Thermal magnetization of the spin-½ XY ferromagnet in a field on the square-centred square–octagon lattice at T = 6

The infinite square-centred square–octagon lattice has sites A to E in each cell (x,y). The bonds are A–B, A–C, A–D, A–E(0,−1), B–C, B–D(−1,0), B–E, C–D, C–E, D–E and their translates, where a bare letter means cell 0. Each site has Pauli matrices X, Y, Z, and H is the sum of −XᵢXⱼ − YᵢYⱼ over bonds and −3 Zᵢ over sites. Bound ⟨Z₁⟩, where spin 1 is on A, in any equilibrium state at temperature T = 6 that has all of H's symmetries.

Bounds are rounded outwards (lower ones down, upper ones up), unless marked "about". Gaps come from the printed numbers.

In equilibrium no local operator a can lower the free energy, which gives the energy–entropy balance ⟨a†[H,a]⟩/T ≥ ⟨a†a⟩ ln(⟨a†a⟩/⟨aa†⟩). The right side is convex, and so at least its tangent (1 + t)⟨a†a⟩ − c⟨aa†⟩ whenever c ≥ eᵗ.

Number the nearby sites 2 = B, 3 = C, 4 = D, 5 = E(0,−1), 6 = D(−1,0), 7 = E. Then [H, X₁] = 2iZ₁Y₂ + 2iZ₁Y₃ + 2iZ₁Y₄ + 2iZ₁Y₅ − 6iY₁ and [H, Z₁] = 2iY₁X₂ − 2iX₁Y₂ + 2iY₁X₃ − 2iX₁Y₃ + 2iY₁X₄ − 2iX₁Y₄ + 2iY₁X₅ − 2iX₁Y₅, and so on. Symmetry, with complex conjugation, reduces the averages needed below to m₁ = ⟨Z₁⟩, m₂ = ⟨X₁X₂⟩, m₃ = ⟨Z₁Z₂⟩, m₄ = ⟨X₁X₃⟩, m₅ = ⟨X₁X₅⟩, m₆ = ⟨X₁Z₂X₃⟩, m₇ = ⟨Z₁X₂X₅⟩, m₈ = ⟨Z₁X₂X₄⟩, m₉ = ⟨X₂X₅⟩, m₁₀ = ⟨X₂X₄⟩ and m₁₁ = ⟨Z₁Z₃⟩. Each inequality is scaled to whole numbers.

For a lower bound:
a = X₂ + iY₂ + X₁ + iY₁ has ⟨a†a⟩ = 4 − 4m₁ + 4m₂, ⟨aa†⟩ = 4 + 4m₁ + 4m₂ and ⟨a†[H,a]⟩ = −24 + 32m₁ − 8m₂ − 8m₃ + 8m₄ + 8m₅ + 8m₆ + 8m₇ + 8m₈, and with t = 0, c = 1 gives −3 + 10m₁ − m₂ − m₃ + m₄ + m₅ + m₆ + m₇ + m₈ ≥ 0.
a = X₂ + iY₂ − X₁ − iY₁ has ⟨a†a⟩ = 4 − 4m₁ − 4m₂, ⟨aa†⟩ = 4 + 4m₁ − 4m₂ and ⟨a†[H,a]⟩ = −24 + 16m₁ + 40m₂ + 8m₃ + 8m₄ + 8m₅ − 8m₆ − 8m₇ − 8m₈, and with t = −1/8, c = 23/26 gives −309 + 757m₁ + 517m₂ + 104m₃ + 104m₄ + 104m₅ − 104m₆ − 104m₇ − 104m₈ ≥ 0.
a = Z₂ + iX₁Y₂ − iY₁X₂ − Z₁ has ⟨a†a⟩ = 4 + 8m₂ − 4m₃, ⟨aa†⟩ = 4 − 8m₂ − 4m₃ and ⟨a†[H,a]⟩ = 16 + 48m₂ − 16m₃ + 32m₄ + 16m₅ + 16m₉ + 16m₁₀, and with t = 2, c = 15/2 gives 31 − 114m₂ − 31m₃ + 8m₄ + 4m₅ + 4m₉ + 4m₁₀ ≥ 0.
The positive operator (1 + Z₂Z₃)(1 + Z₁Z₃) gives 1 + m₃ + 2m₁₁ ≥ 0.
The positive operator (1 − X₂X₃)(1 − Y₂Y₃) gives 1 − 2m₄ − m₁₁ ≥ 0.
Added with weights 202, 2, 7, 115, 230, these make −662 + 3534m₁ + 34m₂ − 96m₃ + 6m₄ + 438m₅ − 6m₆ − 6m₇ − 6m₈ + 28m₉ + 28m₁₀ ≥ 0. As no m exceeds 1 in size, m₁ ≥ 7/1767, about 0.004.

For an upper bound:
a = X₂ − iY₂ + X₁ − iY₁ has ⟨a†a⟩ = 4 + 4m₁ + 4m₂, ⟨aa†⟩ = 4 − 4m₁ + 4m₂ and ⟨a†[H,a]⟩ = 24 + 16m₁ + 40m₂ − 8m₃ + 8m₄ + 8m₅ − 8m₆ − 8m₇ − 8m₈, and with t = 1, c = 11/4 gives 21 − 49m₁ + 29m₂ − 4m₃ + 4m₄ + 4m₅ − 4m₆ − 4m₇ − 4m₈ ≥ 0.
a = X₂ − iY₂ − X₁ + iY₁ has ⟨a†a⟩ = 4 + 4m₁ − 4m₂, ⟨aa†⟩ = 4 − 4m₁ − 4m₂ and ⟨a†[H,a]⟩ = 24 + 32m₁ − 8m₂ + 8m₃ + 8m₄ + 8m₅ + 8m₆ + 8m₇ + 8m₈, and with t = 3/2, c = 9/2 gives 9 − 17m₁ − 7m₂ + m₃ + m₄ + m₅ + m₆ + m₇ + m₈ ≥ 0.
Added with weights 1, 4, these make 57 − 117m₁ + m₂ + 8m₄ + 8m₅ ≥ 0. As no m exceeds 1 in size, m₁ ≤ 74/117, about 0.632.

Imposing this for every a on k connected sites, at 12 equally spaced t up to ±1.375, with stationarity and positive density matrices on k + 1 sites, is a semidefinite program. Gaps are relative to the last interval's midpoint, 0.409.
k | shapes of k sites | unknown averages | m₁ ≥ | m₁ ≤ | gap | time
1 | 2 | 8 | −0.080 | 0.598 | 166% | 0.1 s
2 | 3 | 31 | 0.271 | 0.510 | 58% | 0.5 s
3 | 5 | 188 | 0.323 | 0.495 | 42% | 8 s

At k = 3, the range is [−1.000, 1.000] without the balance inequalities, [0.321, 0.796] with only the negative t, [0.266, 0.495] with only the positive t, and [0.318, 0.507] with four t up to ±1.125. Leaving out stationarity gives [0.320, 0.499]. At other temperatures, with the t spaced to suit, it is [0.117, 0.130] at T = 24, [0.212, 0.263] at T = 12, [0.357, 0.746] at T = 3 and [0.308, 0.892] at T = 3/2.